Raising a lower bound a few Pauli strings at a time: 6 electrons in 7 orbitals of Zn(OH)F

Zn(OH)F, linear at the metal. Bond lengths in Å: Zn–O 1.77. We keep 6 electrons in 7 localized RHF/def2-SVP orbitals, and freeze the other 42. Filled in the mean field: 1 = σ(Zn–O), 2 = sp(O), 3 = p(O). Empty: 4 = p(Zn), 5 = σ*(Zn–O), 6 = outer p(O), 7 = outer sp(O). Outer orbitals lie beyond the valence shells.

We keep only the states in which each of the orbital pairs (1, 5), (2, 7) and (3, 6) holds one up and one down electron. Orbital 4 stays empty. Each electron is then a qubit, which is 0 in the first orbital of its pair and 1 in the second. Qubits 1, 2 and 3 are the pairs' up electrons, and 4, 5 and 6 their down electrons. Leaving out states can only raise the energy, so a lower bound for these qubits is not one for the whole active space. In Pauli strings, with rounded coefficients in millihartree and without its constant or any very small terms, H is defined as the average of this sum and its image under the exchange of qubits 1 ↔ 4, 2 ↔ 5 and 3 ↔ 6:
216 X1 − 901 Z1 + 236 X2 − 1385 Z2 + 243 X3 − 1293 Z3 + 112 X1X2 − 25 X1Z2 − 9 Y1Y2 − 65 Z1X2 + 6 Z1Z2 + 113 X1X3 − 19 X1Z3 − 17 Y1Y3 − 73 Z1X3 − 3 Z1Z3 + 103 X1X4 − 123 X1Z4 + 53 Z1Z4 + 142 X1X5 − 24 X1Z5 − 76 Z1X5 + 19 Z1Z5 + 167 X1X6 − 25 X1Z6 − 90 Z1X6 + 26 Z1Z6 + 155 X2X3 − 19 X2Z3 − 21 Y2Y3 − 19 Z2X3 − 13 Z2Z3 + 151 X2X5 − 53 X2Z5 + 20 Z2Z5 + 217 X2X6 − 22 X2Z6 − 33 Z2X6 + 16 Z2Z6 + 143 X3X6 − 28 X3Z6 + 12 Z3Z6

E₀ is the lowest eigenvalue of this H. Its energy is linear in the moments, the expectation values of Pauli strings. As H is real, we can take the state to be real, so that strings with an odd number of Y's have moment zero. We also average the state over the exchange, so that a string and its image have the same moment. Minimizing ⟨H⟩ over all values of the moments that meet a chosen set of necessary conditions is a semidefinite program, and gives a lower bound (the moment or sum-of-squares hierarchy, or bootstrap).

The conditions that we impose are:
- Box bounds: every moment is within ±1.
- The square O†O has ⟨O†O⟩ ≥ 0 for every real combination O of the operators in a chosen basis, so that their moment matrix ⟨A†B⟩ is positive semidefinite. The basis can hold 1 and any string on one or two qubits, times i if it has an odd number of Y's. Products follow from X² = Y² = Z² = 1, XY = iZ, YZ = iX and ZX = iY. A moment enters the program when it first appears in H or in a condition, so a larger basis can bring new unknowns. So we test a candidate on the known part of its matrix, leaving out the operators whose products with it are new moments.

This H is small enough to diagonalize, so we do that first. To make a trial state, we take the main kets of the exact lowest state, and optimize and round their amplitudes. This trial state, which we don't normalize, gives an upper bound. Its kets give the qubits in order, with Z = 1 on 0 and Z = −1 on 1.
ψ = 200|000000⟩ − 11|100100⟩ − 10|010010⟩ − 10|001001⟩ − 7|001100⟩ − 7|001010⟩ − 7|100001⟩ − 7|010001⟩ − 5|011000⟩ − 5|010100⟩ − 5|100010⟩ − 5|000011⟩ − 4|110000⟩ − 4|101000⟩ − 4|000110⟩ − 4|000101⟩ + 3|100000⟩ + 3|000100⟩ + |110110⟩ + |101101⟩ + |011011⟩
Its energy is U ≈ −3488.722, and its correlation energy, counted from its first ket, is 46. By the gap we mean U minus the lower bound, and by a gain or loss a rise or fall of the lower bound. We also use E₀ to judge our progress and decide when to stop.

We start with these operators in the basis:
Basis: 1, X1, Z1, X2, Z2, X3, Z3, X4, Z4, X5, Z5, X6, Z6
The bound is then −4043.

At each step we look for single operators or small groups that would rule out the current minimizer, and shortlist them, mainly by cheap estimates that use ψ. We try each candidate by solving again, and keep the one that raises the bound most per operator. Those that we show or work through are picked afterwards: the winner, and a sample that favours large gains and violations. Choices are made before rounding, and ties or very near ties are broken arbitrarily. Gains, losses and computed bounds follow from the rounded gaps, so a very small gain or loss shows as zero. Moments, matrix entries, weights and other diagnostics are each rounded from unrounded values, so they can disagree in the last digits, or show as zero when small. Numbers are computed in floating point unless they are called proved. Proved bounds are rounded outwards, and the windows between them come from the printed numbers, as do percentages. By the minimizer we mean the optimal moments, taken near their analytic centre if they aren't unique.

The dual solution is a certificate: it writes ⟨H⟩ as the bound plus nonnegative terms, such as weighted squares. A term's slack is its value in ψ, so the slacks add up to the gap and show where the bound, or ψ, falls short. In a tight certificate, an operator's square can therefore have a large weight only if the operator nearly annihilates ψ. A certificate's split into squares isn't unique, so squares that we quote in different places can come from different splits. If a square averages to −v at the minimizer, forcing it up to zero should raise the bound by about kv²/2, where k is its stiffness. A new operator often gains more than that, since it allows other squares too. One extra solve gives the stiffness of every square: 1/k = gᵀ(∇²Φ)⁻¹g, where g is the gradient of that average with respect to the independent moments, and Φ = −μ Σ log det is the interior-point solver's barrier, summed over the blocks and scalar inequalities, at the central path's point with μ = gap/200.

Step 1. The gap is 554. We try 31 candidates, and show 8.
(a) The minimizer has ⟨X2X3⟩ = 1.00 (−0.04 in ψ; coefficient 155 in ⟨H⟩, counting every term with this moment), ⟨Y2Y3⟩ = 1 (0.06 in ψ; coefficient −21 in ⟨H⟩), ⟨Z2⟩ = 1.00 and ⟨Z3⟩ = 1. For O = X2 + iY2 − X3 − iY3,
⟨O†O⟩ = 4 − 2⟨Z2⟩ − 2⟨X2X3⟩ − 2⟨Y2Y3⟩ − 2⟨Z3⟩ = 4.00 − 2.00 − 2.00 − 2.00 − 2.00 = −4.00, against 0.01 in ψ.
Adding iY2 and iY3 would give the enlarged matrix the lowest eigenvalue −1.0, whose eigenvector's square has stiffness 540, which suggests a gain of 270. They gain 431, and separately they gain 230 and 244.
(b) The minimizer has ⟨X3X6⟩ = −1 (−0.09 in ψ; coefficient 143 in ⟨H⟩). For O = X3 + 0.7 iY3 + 0.7 X6,
⟨O†O⟩ = 1.98 − 1.4⟨Z3⟩ + 1.4⟨X3X6⟩ = 1.98 − 1.40 − 1.40 = −0.82, against 0.47 in ψ.
Adding iY3 would give eigenvalue −0.55 and stiffness 1800, so we expect 272. It gains 244.
Gains from other candidates: iY5 → 230; iZ2Y3 → 218; iX2Y5 → 114; Y2Y5 and Z2Z5 → 112; iX5Y6 → 102; iZ5Y6 → 218.
We keep iY3. To see why iY3 and X3 go together, note that iY3|000000⟩ = −X3|000000⟩. So this ket of ψ is annihilated by iY3 + X3. Its square averages to 0.024 in ψ, against 1.0 for iY3 alone. The new certificate has iY3 in the square of X3 + 0.98 iY3 + 0.16 X5 + 0.27 + …, with weight 615.

Step 2. The gap is 310. We try 30 candidates, and show 8.
Terms with most slack, taking at most one from each block: the square of X5 + 0.96 X2 + 0.67 X4 + 0.89 + … with weight 70 has 151.
The off-diagonal moments that lower the minimizer's energy most, relative to ψ, are ⟨X2X5⟩ = −1.00 (−0.09 in ψ; coefficient 151 in ⟨H⟩), ⟨X1X5⟩ = −0.99 (−0.04 in ψ; coefficient 142 in ⟨H⟩) and ⟨X1X4⟩ = −0.97 (−0.10 in ψ; coefficient 103 in ⟨H⟩).
The minimizer has ⟨X1X2⟩ = 0.99 (−0.03 in ψ; coefficient 112 in ⟨H⟩), ⟨Y1Y2⟩ = 1 (0.05 in ψ; coefficient −9 in ⟨H⟩) and ⟨Z1Z2⟩ = 0.99. For O = Z1 − Z2 − iY1X2,
⟨O†O⟩ = 3 − 2⟨Z1Z2⟩ − 2⟨X1X2⟩ − 2⟨Y1Y2⟩ = 3.00 − 1.98 − 1.98 − 2.00 = −2.96, against 1.0 in ψ.
Adding iY1X2 would bring in the new moment ⟨Y1X2Y3⟩, and give eigenvalue −1.0 and stiffness 120, so we expect 60. It gains 43.
Other candidates:
add | lowest eigenvector of the enlarged matrix | eigenvalue −v | eigenvector's square in ψ | k | kv²/2 | gain
iY2 | 0.6 iY2 + 0.6 X2 − 0.5 iY3 − 0.3 X3 + … | −0.80 | 0.086 | 880 | 282 | 187
iY5 | 0.8 X5 + 0.5 iY5 + 0.2 X2 + 0.2 X1 + … | −0.51 | 0.20 | 1300 | 169 | 168
iY1Z2 | 0.6 X2 − 0.6 iY1Z2 − 0.6 X1 + 0.06 Z1 + … | −1.0 | 0.34 | 120 | 60 | 121
iY1X4 | 0.8 Z1 + 0.5 iY1X4 + 0.2 X1 − 0.1 Z5 + … | −0.55 | 0.22 | 2600 | 393 | 80
iX4Y5 | 0.6 Z4 + 0.6 iX4Y5 − 0.6 Z5 + 0.06 X5 | −1.0 | 0.34 | 120 | 60 | 44
iX4Y5, iY4X5 | 0.5 Z4 − 0.5 Z5 + 0.5 iX4Y5 − 0.5 iY4X5 + … | −2.0 | <0.01 | 52 | 104 | 47
iY4Z5 | 0.6 X5 − 0.6 iY4Z5 − 0.6 X4 + 0.06 Z4 + … | −1.0 | 0.34 | 120 | 60 | 121
We keep iY2. Note that iY2|000000⟩ = −X2|000000⟩. So this ket of ψ is annihilated by iY2 + X2. Its square averages to 0.021 in ψ, against 1.0 for iY2 alone. The new certificate has iY2 in the square of X2 + 0.99 iY2 + 0.11 X5 + 0.2 + …, with weight 632.

Step 3. The gap is 122.5. We try 30 candidates, and show 7.
(a) The minimizer has ⟨Y1Y3⟩ = 1 (0.05 in ψ; coefficient −17 in ⟨H⟩), ⟨X1X3⟩ = 0.05 and ⟨Z1Z3⟩ = 0.99. For O = iY1Z3 + 0.7 X1 − 0.7 X3,
⟨O†O⟩ = 1.98 − 1.4⟨Z1Z3⟩ − 1.4⟨Y1Y3⟩ − 0.98⟨X1X3⟩ = 1.98 − 1.39 − 1.40 − 0.05 = −0.86, against 0.57 in ψ.
Adding iY1Z3 would bring in the new moment ⟨Y1Y2Z3⟩, and give eigenvalue −0.74 and stiffness 1300, so we expect 356, except that a gain can't exceed the gap. It gains 88.5.
(b) The minimizer has ⟨Y1Y2⟩ = 1 (0.05 in ψ; coefficient −9 in ⟨H⟩), ⟨Z1⟩ = 0.99 and ⟨Y2Y3⟩ = 0.06. For O = iY1 + 0.6 X1 − 0.6 iY2 − 0.6 iY3,
⟨O†O⟩ = 2.08 − 1.2⟨Z1⟩ − 1.2⟨Y1Y2⟩ − 1.2⟨Y1Y3⟩ + 0.72⟨Y2Y3⟩ = 2.08 − 1.19 − 1.20 − 1.20 + 0.04 = −1.47, against 0.82 in ψ.
Adding iY1 would give eigenvalue −1.0 and stiffness 450, so we expect 225, except that a gain can't exceed the gap. It gains 116.3.
Gains from other candidates: iZ1Y2 → 9.1; X1X4 → 78.9; X4Z6 and Z4X6 → 18.1; Y4Y6 → 16.7; iY4Z6 → 88.0.
We keep iY1. Note that iY1|000000⟩ = −X1|000000⟩. So this ket of ψ is annihilated by iY1 + X1. Its square averages to 0.023 in ψ, against 1.0 for iY1 alone. The new certificate has iY1 in the square of X1 + 0.99 iY1 − 0.18 Z1 + 0.39 + …, with weight 311.

Step 4. The gap is 6.17. We try 30 candidates, and show 8.
Terms with most slack: the square of X1 + 0.92 iY1 + 0.8 X2 + 1.32 + … with weight 133 has 2.8.
Off the diagonal, the energy is lowered most by ⟨X1X4⟩ = −0.14 (−0.10 in ψ; coefficient 103 in ⟨H⟩), ⟨X2X5⟩ = −0.104 (−0.094 in ψ; coefficient 151 in ⟨H⟩), ⟨X3X6⟩ = −0.102 (−0.093 in ψ; coefficient 143 in ⟨H⟩) and ⟨X1X5⟩ = −0.049 (−0.042 in ψ; coefficient 142 in ⟨H⟩).
The minimizer has ⟨Z1Z4⟩ = 0.929 (0.99 in ψ) and ⟨Z1⟩ = 0.982. For O = Z1 + Z4 − Z1Z4 − 1,
⟨O†O⟩ = 4 + 4⟨Z1Z4⟩ − 8⟨Z1⟩ = 4.000 + 3.716 − 7.856 = −0.140, against 0.048 in ψ.
Adding Z1Z4 would bring in 4 new moments, and give eigenvalue −0.035 and stiffness 5900, so we expect 3.6. It gains 1.61.
Other candidates:
add | eigenvector | −v | in ψ | k | kv²/2 | gain
iY1Z2 | 0.8 X1 + 0.6 iY1Z2 + 0.2 iY1 + 0.1 X4 + … | −0.017 | 0.0087 | 8000 | 1.2 | 0.78
X1X4 | 0.4 Z1 + 0.4 Z4 − 0.1 X1X4 − 0.8 + … | −0.014 | 0.0053 | 18000 | 1.8 | 1.72
X1Z4 | 0.8 X1 + 0.4 iY1 − 0.4 X1Z4 + 0.1 X4 + … | −0.015 | 0.0046 | 18000 | 2.0 | 1.83
Z1Z6 | 0.5 Z1 + 0.5 Z6 − 0.5 Z1Z6 − 0.5 + … | −0.031 | 0.0049 | 8800 | 4.2 | 1.13
Z2Z4 | 0.5 Z2 + 0.5 Z4 − 0.5 Z2Z4 − 0.5 | −0.029 | 0.0026 | 6000 | 2.5 | 0.84
X2Z6, iY2Z6 | 0.5 X2 + 0.5 iY2 − 0.5 X2Z6 − 0.5 iY2Z6 + … | −0.026 | 0.0049 | 11000 | 3.7 | 1.10
Z3Z4 | 0.5 Z3 + 0.5 Z4 − 0.5 Z3Z4 − 0.5 + … | −0.031 | 0.0049 | 8800 | 4.2 | 1.13
We keep X1Z4. Note that X1Z4|000000⟩ = X1|000000⟩. So this ket of ψ is annihilated by X1Z4 − X1. Its square averages to 0.023 in ψ, against 1.0 for X1Z4 alone. The new certificate has X1Z4 in the square of X1 + 0.55 iY1 − 0.45 X1Z4 + 0.22 + …, with weight 115, and its cross terms with X1Z4 supply −22 of the coefficient −123 of ⟨X1Z4⟩ in ⟨H⟩.

Step 5. The gap is 4.34. We try 29 candidates, and show 11.
Terms with most slack: the square of X2 + 0.95 X3 + 0.91 iY2 + 0.87 + … with weight 197 has 1.7.
(a) The minimizer has ⟨Z2Z6⟩ = 0.948 (0.982 in ψ), ⟨Z2⟩ = 0.987 and ⟨Z3⟩ = 0.986. For O = Z2 + Z6 − Z2Z6 − 1,
⟨O†O⟩ = 4 + 4⟨Z2Z6⟩ − 4⟨Z3⟩ − 4⟨Z2⟩ = 4.000 + 3.792 − 3.944 − 3.948 = −0.100, against 0.020 in ψ.
Adding Z2Z6 would bring in 9 new moments, and give eigenvalue −0.026 and stiffness 11000, so we expect 3.7. It gains 0.87.
(b) The minimizer has ⟨Z2Z3⟩ = 1.0000 (0.980 in ψ) and ⟨X2X5⟩ = −0.104. For O = X2 + iY2Z3 + 0.1 X5,
⟨O†O⟩ = 2.01 − 2⟨Z2Z3⟩ + 0.2⟨X2X5⟩ = 2.0100 − 2.0000 − 0.0208 = −0.0108, against 0.031 in ψ.
Adding iY2Z3 would bring in the new moment ⟨Y1Y2Z3⟩, and give eigenvalue −0.012 and stiffness 23000, so we expect 1.7. It gains 0.81.
Gains from other candidates: iZ2Y3 → 0.81; X2Z6 and iY2Z6 → 0.93; Z3Z4 → 0.63; Z3Z5 → 0.87; X3Z6 → 0.43; Z3Z6 → 0.53; Z4X5 → 0.12; Z4X6 → 0.23; iZ4Y6 → 0.30.
We keep Z2Z6. Note that Z2Z6|000000⟩ = Z6|000000⟩. So this ket of ψ is annihilated by Z2Z6 − Z6. Its square averages to 0.021 in ψ, against 1.0 for Z2Z6 alone. The new certificate has Z2Z6 in the square of Z2 + Z6 − Z2Z6 − 1, with weight 9.2.

Step 6. The gap is 3.47. We try 30 candidates, and show 9.
The minimizer has ⟨Z1X3X4⟩ = −0.160 (−0.07 in ψ; coefficient 0 in ⟨H⟩), ⟨Z1⟩ = 0.99, ⟨Z3⟩ = 0.987 and ⟨X1X6⟩ = −0.07. For O = X3 + iY3 + Z1X4 − 0.9 X4,
⟨O†O⟩ = 3.81 − 2⟨Z3⟩ + 2⟨Z1X3X4⟩ − 1.8⟨X1X6⟩ − 1.8⟨Z1⟩ = 3.810 − 1.974 − 0.320 + 0.126 − 1.782 = −0.140, against 0.035 in ψ.
Adding Z1X4 would bring in the new moments ⟨Y1Y4⟩ and ⟨Z1Z2X4Z6⟩, and give eigenvalue −0.056 and stiffness 1900, so we expect 3.0. It gains 0.51.
Gains from other candidates: iY4 → 0.45; X1X5, X1X6 and iX1Y6 → 0.45; Z1Z6 → 0.35; X3Z4 → 0.41; Z3Z6 → 0.11; Z4X5 → 0.10; Z4X6 → 0.20; iZ4Y6 → 0.24.
We keep Z1X4.

Step 7. The gap is 2.955. We try 30 candidates, and show 7.
Terms with most slack: the square of X2 + 0.97 X3 + 0.91 iY2 + 0.87 iY3 + … with weight 244 has 1.3.
Off the diagonal, the energy is lowered most by ⟨X2X5⟩ = −0.101 (−0.094 in ψ; coefficient 151 in ⟨H⟩), ⟨X1X5⟩ = −0.048 (−0.042 in ψ; coefficient 142 in ⟨H⟩), ⟨X3X6⟩ = −0.099 (−0.093 in ψ; coefficient 143 in ⟨H⟩) and ⟨X1X4⟩ = −0.110 (−0.104 in ψ; coefficient 103 in ⟨H⟩).
add | eigenvector | −v | in ψ | k | kv²/2 | gain
X1Z6, iY1Z6 | 0.5 X1Z6 + 0.5 iY1Z6 − 0.5 X1 − 0.5 iY1 + … | −0.019 | 0.0051 | 3000 | 0.54 | 0.331
Z1Z6 | 0.5 Z1Z6 − 0.5 Z1 − 0.4 Z2Z6 + 0.3 + … | −0.026 | 0.0085 | 1000 | 0.34 | 0.300
X2X5 | 0.4 Z5 + 0.4 Z2 − 0.08 X2X5 − 0.8 + … | −0.0054 | 0.0046 | 14000 | 0.20 | 0.142
X3Z4 | 0.7 X3 − 0.4 X1 + 0.4 iY3 − 0.3 X3Z4 + … | −0.0040 | 0.0025 | 42000 | 0.34 | 0.377
Z3Z4 | 0.5 Z3 + 0.5 Z4 − 0.5 Z3Z4 − 0.4 + … | −0.020 | 0.0062 | 2400 | 0.48 | 0.299
Z3Z6 | 0.6 Z3 − 0.5 Z3Z6 + 0.4 Z6 − 0.3 Z2 + … | −0.029 | 0.017 | 460 | 0.19 | 0.082
iY4X5 | 0.6 Z6 − 0.5 Z5 − 0.03 iY4X5 + 0.4 + … | −0.0010 | 0.018 | 59000 | 0.030 | 0.045
We keep X3Z4.

Step 8. The gap is 2.578. We try 30 candidates, and show 8.
add | eigenvector | −v | in ψ | k | kv²/2 | gain
iY4 | 0.6 iY1 + 0.6 iY4 + 0.3 X1 + 0.3 X4 + … | −0.0094 | 0.0021 | 1600 | 0.071 | 0.099
Z1Z5 | 0.5 Z1 + 0.5 Z5 − 0.5 Z1Z5 − 0.4 + … | −0.013 | 0.0032 | 1900 | 0.16 | 0.123
X2X5 | 0.4 Z5 + 0.3 Z2 − 0.08 X2X5 − 0.8 + … | −0.0070 | 0.0049 | 37000 | 0.91 | 0.280
iY2Z5 | 0.8 iY2 + 0.4 X2 − 0.3 iY2Z5 + 0.2 X3Z4 + … | −0.0029 | 0.0082 | 12000 | 0.050 | 0.089
Z2Z5 | 0.6 Z5 − 0.5 Z2Z5 + 0.4 Z2 − 0.3 Z6 + … | −0.034 | 0.017 | 2300 | 1.3 | 0.323
X3Z6 | 0.5 X3Z4 − 0.5 X3Z6 + 0.5 iY3 + 0.5 X3 + … | −0.016 | 0.011 | 630 | 0.081 | 0.169
Z4X5 | 0.5 X3 + 0.5 X5 − 0.5 Z4X5 − 0.5 X3Z4 + … | −0.061 | 0.011 | 8.0 | 0.015 | 0.012
Z4X6 | 0.5 X3 + 0.5 Z4X6 − 0.5 X6 − 0.5 X3Z4 + … | −0.052 | 0.0092 | 15 | 0.020 | 0.018
We keep Z2Z5. The new certificate has Z2Z5 in the square of X2 + iY2 + 0.16 Z2Z5 + 0.18 + …, with weight 240.

Step 9. The gap is 2.255. We try 30 candidates, and show 12.
The minimizer has ⟨Z3Z6⟩ = 0.962 (0.986 in ψ), ⟨Z3⟩ = 0.9874 and ⟨X3X6⟩ = −0.099. For O = Z3 + Z6 − 0.2 X3X6 − 2,
⟨O†O⟩ = 6.04 + 2⟨Z3Z6⟩ − 8⟨Z3⟩ + 0.8⟨X3X6⟩ = 6.0400 + 1.9240 − 7.8992 − 0.0792 = −0.0144, against 0.033 in ψ.
Adding X3X6 would bring in 5 new moments, and give eigenvalue −0.013 and stiffness 340, so we expect 0.029. It gains 0.143.
Gains from other candidates: iY4 → 0.092; iY1X4 → 0.059; iZ1Y4 → 0.078; iY2Z4 → 0.018; Z2Z4 → 0.069; iX2Y5 → 0.077; iY2X5 → 0.077; iX2Y6 → 0.054; X3X6 and iX3Y6 → 0.217; Z4X5 → 0.008; Z4X6 → 0.022.
We keep X3X6.

In tables, O combines the new operators, and perhaps some already in the basis, so that its square has a negative average at the minimizer.

Steps 10 to 18, showing only what we keep:
step | gap | add | O | ⟨O†O⟩ | in ψ | gain
10 | 2.112 | iX2Y3, iY2X3 | Z2 − Z3 + iX2Y3 − iY2X3 | −0.052 | 0.0047 | 0.205
11 | 1.907 | Z2Z4 | Z4 − Z5 − Z2Z4 + Z2Z5 | −0.053 | 0.050 | 0.103
12 | 1.804 | iY4 | (no short one found with round coefficients and a sizeable violation) | – | – | 0.099
13 | 1.705 | iY3Z4 | iY2 − iY3Z4 − 0.95 X3Z4 + 0.92 X2 + 0.1 X4 | −0.0089 | 0.0034 | 0.066
14 | 1.639 | iY3X6 | X3X6 + iY3X6 + 0.9 Z2Z5 − 0.8 Z2Z4 | −0.059 | 0.039 | 0.070
15 | 1.569 | iX2Y6 | Z6 − Z2Z6 − 0.76 iX2Y3 + 0.7 iY2X3 + 0.13 iX2Y6 − 0.05 iY3X6 | −0.0042 | 0.011 | 0.085
16 | 1.484 | iZ2Y3 | (no short one found with round coefficients and a sizeable violation) | – | – | 0.109
17 | 1.375 | iX2Y5 | Z5 − 0.7 Z2Z5 − 0.4 iX2Y3 + 0.39 iY2X3 + 0.1 iX2Y5 − 0.3 | −0.0055 | 0.0046 | 0.120
18 | 1.255 | iY5 | X2 + X5 + 0.9 iY2 + 0.9 iY5 | −0.10 | 0.040 | 0.141

With 19 operators added, the bound is −3489.836 and the gap is 1.114. We stop here, because little is left to gain in this way.

Putting every allowed operator into the basis would leave a gap of 0.828.

To see which of the first 17 choices still matter, we take each out of the final basis in turn:
operators | gain when added | loss if removed now
iY3 | 244 | 19.37
iY2 | 187 | 0.233
iY1 | 116.3 | 16.24
X1Z4 | 1.83 | 0.076
Z2Z6 | 0.87 | 0.042
Z1X4 | 0.51 | 0.123
X3Z4 | 0.377 | 0.006
Z2Z5 | 0.323 | 0.089
X3X6 | 0.143 | 0.016
iX2Y3, iY2X3 | 0.205 | 0.163
Z2Z4 | 0.103 | 0.012
iY4 | 0.099 | 0.177
iY3Z4 | 0.066 | 0.096
iY3X6 | 0.070 | 0.071
iX2Y6 | 0.085 | 0.042
iZ2Y3 | 0.109 | 0.108
iX2Y5 | 0.120 | 0.240

The sum-of-squares certificate for the conditions that we chose, rounded to rational numbers and verified in exact arithmetic, proves E₀ ≥ −3489.837. These are some of its main squares:
weight | operator | slack
682 | iY3 + 0.93 X3 + 0.17 X2 + 0.11 iY2 + … | 0.43
592 | X2 + 0.99 iY2 + 0.11 X5 + 0.13 + … | 0.33
346 | X4 + 0.93 iY4 − 0.13 Z1 + 0.13 X1Z4 + … | 0.22
63 | X1 + 0.88 iY1 + 0.2 Z1X4 + 0.19 + … | 0.05
49 | Z2 − 0.53 Z3 + 0.49 iX2Y3 − 0.48 iY2X3 + … | 0.03
8.6 | Z3 + 0.79 iY2X3 − 0.79 iX2Y3 − 1.01 + … | 0.03

With the trial state, we have proved −3489.837 ≤ E₀ ≤ −3488.722, a window of 1.115, or 2.4% of ψ's correlation energy. Our earlier diagonalization gave E₀ ≈ −3489.550, so the lower bound is off by 0.287 and the upper by 0.828.